Stability against breakup of charges (+2, −1, −2, +1) of masses (2, 1.5, 1.5, 1) in a plane

Four point charges move in a continuous plane, with H = Σ pᵢ²/2mᵢ + Σᵢ<ⱼ qᵢqⱼ/rᵢⱼ and ħ = 1. Particles 1 to 4 have charges +2, −1, −2, +1 and masses 2, 1.5, 1.5, 1. E is the bottom of the spectrum, at zero total momentum. Labels such as 12 name groups of particles. Is there a bound state, and by how much?

All bounds are rounded outwards (lower ones down, upper ones up), with T and the required −V rounded up. Percentages come from the printed numbers and, except the first trial function's, are rounded down.

By the HVZ theorem the continuum starts at the lowest breakup into two fragments. A trial energy proves binding only against lower bounds on those. A fragment with no attraction counts as 0, and a pair with attraction −g/r and ν = 1/mᵢ + 1/mⱼ has −2g²/ν. Triples are bounded below by a verified local energy (Barta) or by their pairs. Upper bounds come from Gaussians or from their own breakups. Rounded outwards:
12: g = 2, ν = 7/6, energy [−6.8572, −6.8571]
13: g = 4, ν = 7/6, energy [−27.4286, −27.4285]
24: g = 1, ν = 5/3, energy −1.2
34: g = 2, ν = 5/3, energy −4.8
123: [−27.5204, −27.4285], not shown to be below its pair 13
124: [−6.8700, −6.8571], not shown to be below its pair 12
134: [−27.4880, −27.4285], not shown to be below its pair 13
234: [−4.8073, −4.8000], not shown to be below its pair 34

The breakups are:
fragments | their charges | energy
13 + 24 | 0, 0 | [−28.6286, −28.6285]
134 + 2 | +1, −1 | [−27.4880, −27.4285]
123 + 4 | −1, +1 | [−27.5204, −27.4285]
12 + 34 | +1, −1 | [−11.6572, −11.6571]
124 + 3 | +2, −2 | [−6.8700, −6.8571]
234 + 1 | −2, +2 | [−4.8073, −4.8000]
14 + 23 | +3, −3 | 0
The lowest is 13 + 24.

A first trial function is exp(−Σ aᵢⱼrᵢⱼ²), with a₁₂ = 0.031, a₁₃ = 18, a₂₄ = 0.56, a₃₄ = 0.015 and the rest zero. Its kinetic energy is Σaν ≈ (0.031 × 7/6 + 18 × 7/6 + 0.56 × 5/3 + 0.015 × 5/3) ≈ 21.99. Each ⟨1/r⟩ is √(2π/Ω), where Ω is the pair's resistance in a network of conductances aᵢⱼ: Ω₁₂ = 21.93, Ω₁₃ = 0.05552, Ω₁₄ = 22.54, Ω₂₃ = 21.95, Ω₂₄ = 1.754, Ω₃₄ = 22.56. The potential energy is −2 × 0.5353 − 4 × 10.64 + 2 × 0.5280 + 2 × 0.5350 − 1.893 − 2 × 0.5277 ≈ −44.45. The total, about −22.46, is 22% short of −28.6286.

Sums of such Gaussians, with every aᵢⱼ locally optimized as a random search adds terms, under a growing cap on their widths, give in ball arithmetic the upper bounds U. Margins are relative, and rounded down.
Gaussians | U | margin below −28.6286 | seconds
1 | −22.48 | −21.5% | 0.06
3 | −27.99 | −2.24% | 0.2
8 | −28.53 | −0.345% | 0.5
20 | −28.6219 | −0.0235% | 1.3
60 | −28.6523 | 0.0827% | 2.8
200 | −28.6620 | 0.116% | 11

U first passes −28.6286 with 60 Gaussians. The system is bound, by at least 0.0334. A separate splitting of H into triples gives E ≥ −29.328, so the binding energy is at most 0.700.

In the last trial state (⟨1/r⟩ is rounded so as to raise the energy, and ⟨r⟩ is uncertified):
pairs | qᵢqⱼ | ⟨1/r⟩ | ⟨r⟩ | ⟨r⟩ of the pair alone
12 | −2 | 1.1768 | 2.07 | 0.292
13 | −4 | 13.639 | 0.147 | 0.146
14 | +2 | 0.97931 | 2.13 | –
23 | +2 | 1.0640 | 2.08 | –
24 | −1 | 2.4143 | 0.823 | 0.833
34 | −2 | 1.0420 | 2.13 | 0.417
Its potential energy is thus V ≤ −57.321, and its kinetic energy is found to be T ≤ 23.442/m₁ + 0.87537/m₂ + 23.358/m₃ + 0.78557/m₄. For other masses the same state, best dilated, gives E ≤ −V²/(4T). That proves binding if it's below each breakup whose fragments don't have opposite charges, since a 1/r tail binds any that do. For example:
change | T | E ≤ | those breakups ≥ | verdict
m₁ × 0.8 | 31.593 | −26.000 | −25.975 (13 + 24) | bound
m₁ × 1.25 | 26.318 | −31.211 | −31.200 (13 + 24) | bound
m₂ × 0.8 | 28.809 | −28.512 | −28.520 (13 + 24) | undecided
m₂ × 1.25 | 28.546 | −28.775 | −28.733 (13 + 24) | bound
m₃ × 0.8 | 32.556 | −25.231 | −25.200 (13 + 24) | bound
m₃ × 1.25 | 25.548 | −32.152 | −32.168 (13 + 24) | undecided
m₄ × 0.8 | 28.859 | −28.463 | −28.473 (13 + 24) | undecided
m₄ × 1.25 | 28.506 | −28.815 | −28.793 (13 + 24) | bound
At the original masses it's enough that −V ≥ 57.292 > √(4 × 28.663 × 28.6286). The repulsions add up to at most 4.087 and can only raise thresholds, so they could all be 0.70% stronger.